Freezing one spin at a time: a lower bound for the dianion of [6]radialene in the Hubbard model

The neutral parent is C₁₂H₁₂, with the SMILES C=C1C(=C)C(=C)C(=C)C(=C)C1=C. Its 12 carbons, numbered in that order, have one π orbital each, and the 12 bonds are 1–2–3–4, 5–6, 7–8, 9–10, 11–12, 2–11, 3–5, 5–7, 7–9 and 9–11. The Hamiltonian is H = −t Σ hᵢⱼ + U Σ nᵢ↑nᵢ↓, where hᵢⱼ = Σσ (c†ᵢσ cⱼσ + h.c.) hops along a bond. Here t = 1 and U = 3, so energies are in units of t.

We bound E₀, the lowest energy of this finite lattice model with 14 π electrons, from below using only 12×12 matrices.

Bounds are rounded outwards (lower ones down, upper ones up), unless marked “about”. Gaps and percentages come from the printed numbers.

The Hückel levels are ±2.414, ±1.618 (twice), ±0.618 (twice) and ±0.414, so 14 free electrons close a shell below a gap of 0.204. Minimizing the one-body part and the interaction separately gives about −7.77. From above, the best determinant found, with Sᶻ = 1, gives −2.226 and a Lanczos vector of spin 0 over 627,264 determinants gives E₀ ≤ −3.404, a correlation energy of 1.178.

Every multiplet has a state with seven electrons of each spin. Write H = H↑ + H↓, where H↑ has the up spins' one-body terms and half of the interaction. The down electrons don't move in H↑ (a Falicov–Kimball model), so its minimum is found by freezing them on seven atoms, raising those by 1.5, and filling the lowest seven levels. H↓ has the same minimum. There are 792 patterns, in 76 symmetry classes, and all were bounded in interval arithmetic in 0.01 s. These are the lowest eight and the highest two. A bond is cut if just one of its ends holds a frozen electron.

frozen on | equivalent patterns | bonds cut | moving electrons there | energy ≥
{2, 3, 4, 5, 7, 8, 9} | 6 | 5 | 2.63 | −2.1995
{1, 2, 3, 6, 7, 9, 11} | 12 | 7 | 2.66 | −2.1539
{1, 2, 4, 5, 7, 9, 11} | 12 | 7 | 2.69 | −2.1250
{1, 2, 3, 5, 7, 9, 11} | 6 | 5 | 2.72 | −2.1225
{2, 3, 4, 5, 6, 7, 9} | 12 | 5 | 2.72 | −2.1043
{1, 2, 3, 5, 6, 7, 9} | 12 | 5 | 2.72 | −2.0744
{2, 3, 4, 5, 6, 8, 9} | 12 | 7 | 2.76 | −2.0667
{2, 3, 4, 6, 7, 8, 9} | 6 | 7 | 2.77 | −2.0495
{1, 2, 4, 6, 8, 10, 11} | 12 | 7 | 3.15 | −1.4049
{1, 2, 4, 6, 8, 10, 12} | 6 | 7 | 3.31 | −1.1353

With {2, 3, 4, 5, 7, 8, 9} frozen, the filled levels are −1.618, −0.835, −0.645, −0.389, 0.212, 0.363 and 0.713, and the next is 1.682. Before rounding, the filled levels add up to the table's first energy, so E₀ ≥ 2×(−2.1995) = −4.3990. That closes 77% of the distance from −7.77 to the upper bound and leaves 84% of the correlation energy.

Nothing yet makes the frozen and the moving electrons share one density, as the two spins do at Sᶻ = 0 in any multiplet. Adding Σ wᵢ(nᵢ↑ − nᵢ↓) to H↑ and subtracting it from H↓ leaves H unchanged, and keeps the halves mirror images. A moving electron now pays wᵢ and a frozen one −wᵢ. The table gives mean densities per spin and atom for the pattern above, each rounded on its own, and tuned values of w, with w₁ = 0.

equivalent atoms | frozen | moving | trial state | w
1, 4, 6, 8, 10, 12 | 1/3 | 0.70 | 0.59 | 0
2, 3, 5, 7, 9, 11 | 5/6 | 0.47 | 0.58 | −0.14

lowest patterns now | bonds cut | filled levels' sum ≥ | Σw over the pattern | energy ≥
{2, 3, 4, 5, 6, 8, 9} | 7 | −2.5118 | −0.56 | −1.9518
{1, 2, 4, 5, 6, 8, 9} | 9 | −2.3693 | −0.42 | −1.9493
{2, 3, 4, 6, 7, 8, 9} | 7 | −2.4987 | −0.56 | −1.9387
{1, 2, 3, 4, 6, 8, 9} | 7 | −2.3527 | −0.42 | −1.9327
{1, 3, 4, 5, 6, 8, 9} | 7 | −2.3436 | −0.42 | −1.9236
{1, 2, 4, 6, 7, 8, 9} | 7 | −2.3422 | −0.42 | −1.9222

So E₀ ≥ 2×(−1.9518) = −3.9036, and the gap shrinks by 50%, to 42% of the correlation energy. For other U and electron numbers N the same steps give:

U | N | a lowest pattern at w = 0 | bonds cut | E₀ ≥ | with tuned w | E₀ ≤ (determinant)
−4 | 14 | {1, 3, 4, 6, 7, 10, 11} | 11 | −35.189 | −35.155 | −33.091
0.5 | 14 | {1, 2, 3, 5, 7, 9, 11} | 5 | −11.945 | −11.831 | −11.712
2 | 14 | {2, 3, 4, 5, 7, 8, 9} | 5 | −7.145 | −6.829 | −5.751
4 | 14 | {2, 3, 4, 5, 7, 8, 9} | 5 | −1.850 | −1.190 | 0.892
8 | 14 | {2, 3, 4, 5, 7, 8, 9} | 5 | 7.355 | 8.322 | 11.008
16 | 14 | {2, 3, 4, 5, 7, 8, 9} | 5 | 24.190 | 25.119 | 27.780
3 | 12 | {1, 3, 6, 7, 10, 11} | 12 | −8.791 | −8.791 | −6.839
3 | 16 | {1, 2, 3, 4, 5, 7, 9, 11} | 4 | 0.680 | 1.562 | 3.156